Frustrating spins 1/2 on a 9-site fragment of the triangular lattice

All 9 sites have spin s = 1/2. H = Σ J Sᵢ·Sⱼ over 14 bonds:
J = 2 on 1–3, 7–9
J = 1 on 2–5, 3–5, 4–5, 5–6, 5–7, 5–8
J = x on 2–3, 2–4, 3–6, 4–7, 6–8, 7–8
As x rises from 0, bound the first point x* at which the ground state's total spin changes.

Bounds are rounded outwards (lower ones down, upper ones up), and the intercepts and slopes of the states' lines are rounded up. Percentages come from the printed bounds.

Write H = A + xB. For x ≤ 0, Lieb–Mattis applies to the sublattices {1,5,9} and {2,3,4,6,7,8}, of spins 3×1/2 = 3/2 and 6×1/2 = 3, so S = 3/2. Let E be the lowest energy with S = 3/2, and F that of the other 4 sectors. Certified diagonalization (<0.1 s) gives, at x = 0:
S | multiplets | energy ≥ | slope ⟨B⟩ ≤
1/2 | 42 | −4.132 | −0.320
3/2 | 48 | −4.617 | 0.794
5/2 | 27 | −3.011 | 1.052
7/2 | 8 | −1.111 | 1.475
9/2 | 1 | 2.499 | 1.501

Split B into solvable pieces, with S(…) summing spins:
  0.5 S₂·S(3,4) ≥ −0.5×(1/2)×(1 + 1) = −0.5; likewise S₄·S(2,7), S₆·S(3,8) and S₈·S(6,7)
  0.5 S₃·S(2,6) ≥ −0.5×(1/2)×(1 + 1) = −0.5; likewise S₇·S(4,8)
Pairs in several pieces get their full J: 2×0.5 = 1 on 2–3, 2–4 (and pairs equivalent by symmetry). So B ≥ −4×0.5 − 2×0.5 = −3. By Weyl, F ≥ −4.132 − 3x while E's state at x = 0 gives E ≤ −4.616 + 0.794x, so x* ≥ 0.484/3.794 ≥ 0.127.

E and F are concave, so they lie above their chords and below their states' lines ⟨A⟩ + x⟨B⟩. The spin holds while one of E's lines is under F's chords, and has changed once one of F's lines is under E's chords. A coarse scan first finds the spin changed at x = 0.5, so start there.
x = 0.5: E ≥ −4.334 with line −4.475 + 0.284x, and F ≥ −4.4 (S = 1/2) with line −4.021 − 0.756x.
  −4.475 + 0.284x minus F's chord is −0.343 at 0 and 0.067 at 0.5, so x* ≥ 0.5×0.343/0.41 ≥ 0.418.
  −4.021 − 0.756x minus E's chord is 0.596 at 0 and −0.065 at 0.5, so x* ≤ 0.5×0.596/0.661 ≤ 0.451.
x = 0.43: E ≥ −4.357 with line −4.517 + 0.375x, and F ≥ −4.35 (S = 1/2) with line −4.05 − 0.693x.
  [0, 0.43] is safe: at worst, at 0.43, −4.355 < −4.350.
  −4.517 + 0.375x minus F's chord is −0.00575 at 0.43 and 0.0705 at 0.5, so x* ≥ 0.43 + 0.07×0.00575/0.07625 ≥ 0.4352.
  −4.05 − 0.693x minus E's chord is 0.00901 at 0.43 and −0.0625 at 0.5, so x* ≤ 0.43 + 0.07×0.00901/0.07151 ≤ 0.4389.
x = 0.44: E ≥ −4.3533 with line −4.5123 + 0.3615x, and F ≥ −4.3561 (S = 1/2) with line −4.047 − 0.7022x.
  −4.5123 + 0.3615x minus F's chord is −0.006855 at 0.43 and 0.00286 at 0.44, so x* ≥ 0.43 + 0.01×0.006855/0.009715 ≥ 0.4370.
  −4.047 − 0.7022x minus E's chord is 0.008054 at 0.43 and −0.002668 at 0.44, so x* ≤ 0.43 + 0.01×0.008054/0.010722 ≤ 0.4376.

So 0.4370 ≤ x* ≤ 0.4376. The width is 0.14% of the lower end, and Weyl's bound reached 29% of that end. To first order in x, S = 1/2 would cross at (−4.132 + 4.617)/(0.794 + 0.32) ≈ 0.435. Classical spins start to cant near 0.250. Further diagonalization finds a ground state with S = 1/2 at x = 0.439, 0.5, 1, 1.5, 2, 3, 5 and 10.